Exactly solvable pieces for the spin-3/2 Heisenberg model on the ruby lattice, J = (−3/4, 1)

Spins 3/2 sit on the infinite ruby lattice (3.4.6.4). Its 2D cell has six sites (A1 to A6), and A4(0,1) is A4 shifted by (0,1) cells. Each cell's twelve bonds form two symmetry classes:
class 1, J₁ = −3/4: A1–A3, A1–A6, A2–A4, A2–A5, A3–A6, A4–A5 (making triangles)
class 2, J₂ = 1: A1–A2, A1–A4(0,1), A2–A3(−1,0), A3–A5(0,1), A4–A6(−1,0), A5–A6 (making hexagons)
H = Σ J Sᵢ·Sⱼ counts each bond once, with ħ = 1. Bound the ground-state energy per site, e.

Decimal bounds are rounded outwards (lower ones down, upper ones up). Gaps and percentages come from the printed numbers.

Let cₖ be the mean of ⟨S·S⟩ over class k. The classes have 1 and 1 bonds per site, so e = −(3/4)c₁ + c₂. An operator inequality on a small piece, averaged over its symmetry copies, constrains c₁ and c₂ in any state. Minimizing e under such constraints gives a lower bound. A piece's sites are numbered as listed, and a sum of spins shares its letter with its quantum number.

Single bonds allow −15/4 ≤ c₁, c₂ ≤ 9/4, so e ≥ −87/16, with the optimum c = (9/4, −15/4).

Stars.
(a) On the two-arm star {A1, A2, A4(0,1)}, K = S₂+S₃ and T = S₁+K give S₁·K = (1/2)T(T+1) − (1/2)K(K+1) − 15/8, with minimum −6 at (K, T) = (3, 3/2) (next −9/2 at (2, 1/2), then −7/2 at (3, 5/2)). Its two bonds of class 2 give 2c₂ ≥ −6, which the last optimum's −15/2 violates.
By c₁ ≤ 9/4 and (a), e = (3/4)(−c₁) + (1/2)(2c₂) ≥ −27/16 − 3 = −75/16, now at c = (9/4, −3).

Simplices gain nothing, as c = (9/4, −3) still satisfies the one inequality kept for these pieces: 3c₁ ≥ −21/4, from equal weights on the triangle {A1, A3, A6}.

Complete multipartite pieces gain nothing, as c = (9/4, −3) still satisfies the one inequality kept for these pieces: 2c₁ + 2c₂ ≥ −12, from equal weights on the square {A1, A5, A2, A6} (opposite corners first).

Pieces with weighted inner bonds gain nothing, as c = (9/4, −3) still satisfies all 14 inequalities kept for these pieces, which aren't listed here.

Trial states give upper bounds.
Put A2, A4 and A5 down and A1, A3 and A6 up in every cell. Then 0 of 6 and 6 of 6 bonds are antiparallel, so c = (9/4, −9/4) and e ≤ −63/16 = −3.9375.
On each antiparallel bond, with i up and j down, now apply exp(−2iθ SˣᵢSʸⱼ), and write s = sin θ, u = cos θ. These gates commute, and a partner of spin S shortens a site's mean spin by u^(2S). Summing 2S over a site's partners gives m = 6. With g = uᵐ⁻¹, a gated bond's ⟨S·S⟩ is multiplied by gᵢgⱼ + s(gᵢ + gⱼ), and any other's by u^(2S) for each partner that its ends don't share:
  c₁ = (9/4)u¹²
  c₂ = −(9/4)u¹⁰ − (9/2)su⁵
At s = 0.1, c ≈ (2.1183, −2.5786) and e ≤ −4.1673.

Each row keeps the pieces above it, except in the last column. Gaps run from the exact fractions above to the −4.1673 of the gated state, relative to its magnitude.
pieces added | inequalities kept for these pieces (the strongest for each left side) | e ≥ | gap | e ≥ from these and single bonds
single bonds | 4 | −5.4375 | 30% | −5.4375
stars | 5 | −4.6875 | 12% | −4.6875
simplices | 1 | −4.6875 | 12% | −5.4375
complete multipartite pieces | 1 | −4.6875 | 12% | −5.4375
pieces with weighted inner bonds | 14 | −4.6875 | 12% | −5.4375
Of the inequalities kept in all rows together, 18 aren't printed above, as no bound in the table needs them.

So −4.6875 ≤ e ≤ −4.1673. The gated state leaves slack 0.1317 in c₁ ≤ 9/4 and 0.8428 in (a). Multiplied by 3/4 and 1/2, that is 19% and 81% of the gap of 0.5202. With e ≤ −4.1673, single bonds and the lettered inequalities force c₁ ≥ 1.556; −3.000 ≤ c₂ ≤ −2.479. Separable pairs have c₂ ≥ −9/4, so there are entangled bonds in class 2.